Slicing a valley into transverse oscillators

A particle in two dimensions has H = −∇² + V with V = x² + (y − x²/4)² (ħ²/2m = 1). E₀ is its lowest energy. Bound E₀ from below by solving for y at fixed x, and from above by a trial state.

Bounds are rounded outwards (lower ones down, upper ones up). Gaps and percentages come from the rounded numbers as printed.

At fixed x the y oscillator has energy at least 1. So E₀ is at least the lowest level of a particle on the line, for which now V = x² + 1. Its ground state is even, so work on x > 0. For real W(x), integrating ‖ψ′ + Wψ‖² by parts gives H = A†A + U, with A = d/dx + W and U = V + W′ − W² (W(0) = 0 leaves no boundary term). As A†A ≥ 0, E₀ ≥ inf U, and a number lies under U if the difference can be written with no negative term.

With W = ax, U = (1 − a²)x² + a + 1, and inf U is largest near a = 1.00. For W = x,
  W′ = 1 and W² = x²
  U = 2
so E₀ ≥ 2.

Upper bound, in the plane. Under ψ², let x and y − κx²/4 be independent Gaussians with variances α and β, and means 0. The Gaussian has ⟨H⟩ = 1/(4α) + 1/(4β) + ακ²/(16β) + α + β + 3α²(1 − κ)²/16, and α = 1/2, β = 1/2 and κ = 3/8 give E₀ ≤ 1/2 + 1/2 + 9/1024 + 1/2 + 1/2 + 75/4096 = 8303/4096 < 2.0271.

So 2.0000 ≤ E₀ ≤ 2.0271, a gap of 1.3% of the zero-point energy. Numerically (uncertified) E₀ ≈ 2.02010. On the same scale the lower bound misses it by 1.0%, and the upper by 0.35%. The problem on the line has its level near 2.00000, so slicing causes 100% of the best lower bound's miss.